The head of the 3 ← 0 band of ²⁶Mg¹³⁰Te

For the ¹Σ⁺ state of ²⁶Mg¹³⁰Te, let ρ = r/(2.485 Å) > 0 be the scaled bond length and z = 1 − 1/ρ. At rotational quantum number J, in cm⁻¹,

H_J = 0.1261(−d²/dρ² + J(J + 1)/ρ²) + V, V = 233900z² − 278000z³ − 426000z⁴ + 51000z⁵ + 12000000z⁶.

The constant B = 0.1261 belongs to the reduced mass 21.652 u. V was fitted to CCSD(T)/def2-TZVPP energies from 2.22 to 2.84 Å (rms error 1 cm⁻¹ about its unrounded minimum) and made to keep a single well outside that range; the rounded numbers define H_J.

Its eigenvalues are E(v, J), v = 0, 1, …. The R branch has lines R(J) = E(3, J + 1) − E(0, J). Find a J at which they stop rising and turn back, and prove it. All claims are about this model, not about experiment.

Bounds, including derived ones, are rounded outwards (lower ones down, upper ones up). Widths come from the rounded bounds, not all of which are printed.

An uncertified grid solution has rotational constants B₀ = 0.125795 and B₃ = 0.123944. With m = J + 1 the lines are then near 1012.78 + 0.249739m − 0.001851m², highest at J ≈ 66.46. The centrifugal term −4Dm³, with D = 0.1261²/233900 = 6.80×10⁻⁸, moves this to 65.49, and the grid's own lines peak at J = 65. A proof needs opposite signs for

R(65) − R(64) = E(3, 66) − E(3, 65) − E(0, 65) + E(0, 64),
R(66) − R(65) = E(3, 67) − E(3, 66) − E(0, 66) + E(0, 65).

Upper bounds alone decide neither. Sharp lower bounds up to v = 3 need a rough one on v = 4. Sturm's theorem gives V ≥ 183500(z − 0.0017)² − 3 on z < 1. This Kratzer potential has the exact levels 183500·0.9983²·(1 − g/n²) − 3, with g = 183500/0.1261 = 1455194.29 and n = v + ½ + √(g + (J + ½)²). Hence E(4, 64) ≥ 1869.3 (n = 1212.537475), E(4, 65) ≥ 1885.4 (n = 1212.591280), E(4, 66) ≥ 1901.7 (n = 1212.645910) and E(4, 67) ≥ 1918.2 (n = 1212.701366).

At J = 66, the 4 functions ρ^(1340.8 + k) exp(−1330ρ), k = 0, 1, 2, 3, have Ritz values θ = 726.2486, 1064.1312, 1399.1114, 1731.2933, rounded up. The residuals (H − θᵢ)φᵢ of the Ritz vectors have the Gram matrix

G ≈ [2.08871, −14.2789, 0.822610, 1.77833; −14.2789, 99.6694, −26.0705, 5.36696; 0.822610, −26.0705, 245.559, −56.5469; 1.77833, 5.36696, −56.5469, 478.120].

The distances to 1901.7 are d = 1175.45, 837.569, 502.589, 170.407. Lehmann's lower bounds are the eigenvalues of the matrix form of Temple's formula,

θᵢδᵢⱼ − Gᵢⱼ/√(dᵢdⱼ) ≈ [726.2468, 0.0144, −0.0011, −0.0040; 0.0144, 1064.0121, 0.0402, −0.0142; −0.0011, 0.0402, 1398.6227, 0.1932; −0.0040, −0.0142, 0.1932, 1728.4875],

namely E(0, 66) ≥ 726.2467, E(1, 66) ≥ 1064.0120, E(2, 66) ≥ 1398.6226 and E(3, 66) ≥ 1728.4876.

The table's first two rows take their upper bounds from ρ^1340.8 to ρ^1343.8, times exp(−1330ρ), and each later row adds one power at either end. Widths of enclosures are relative to 2B = 0.2522, the spacing of lines near the band's origin. Bounds that are not printed are kept to 7 decimals. Lehmann's times leave out optimizing the Kratzer potential and the exponents.

lower bounds | width of E(0, 66) | width of E(3, 66) | R(65) − R(64) | R(66) − R(65) | time
Kratzer | 9660% | 50900% | [−153, 153] | [−153, 153] | 200 ms
Lehmann, 4 functions | 0.75% | 1110% | [−2.9, 2.9] | [−2.9, 2.9] | 20 ms
Lehmann, 6 functions | 0.0037% | 1080% | [−2.8, 2.8] | [−2.8, 2.8] | 30 ms
Lehmann, 8 functions | 4.0×10⁻⁵% | 1.6% | [−0.0019, 0.0064] | [−0.0057, 0.0024] | 30 ms
Lehmann, 10 functions | 4.0×10⁻⁵% | 0.080% | [0.00202, 0.00242] | [−0.00188, −0.00145] | 40 ms
Lehmann, 12 functions | 4.0×10⁻⁵% | 0.00087% | [0.0022191, 0.0022238] | [−0.0016606, −0.0016559] | 50 ms

Both signs are first decided with 10 functions. The last row gives

J | E(0, J) | E(3, J + 1) | R(J)
64 | [693.4422423, 693.4422424] | [1714.5347306, 1714.5347329] | [1021.0924882, 1021.0924906]
65 | [709.7205968, 709.7205969] | [1730.8153066, 1730.8153088] | [1021.0947097, 1021.0947120]
66 | [726.2470237, 726.2470238] | [1747.3400752, 1747.3400775] | [1021.0930514, 1021.0930538]

So the R branch of ²⁶Mg¹³⁰Te turns back at J = 65, about 8.31 cm⁻¹ above the band's origin. The rigid estimate 66.46 is 1 line too late, and the corrected one, 65.49, names the right line.

Gaps and ratios use the printed bounds unless stated. Intermediate decimals and uncertified values are each rounded from full precision, but the formula for the lines and both estimates of J use the printed constants.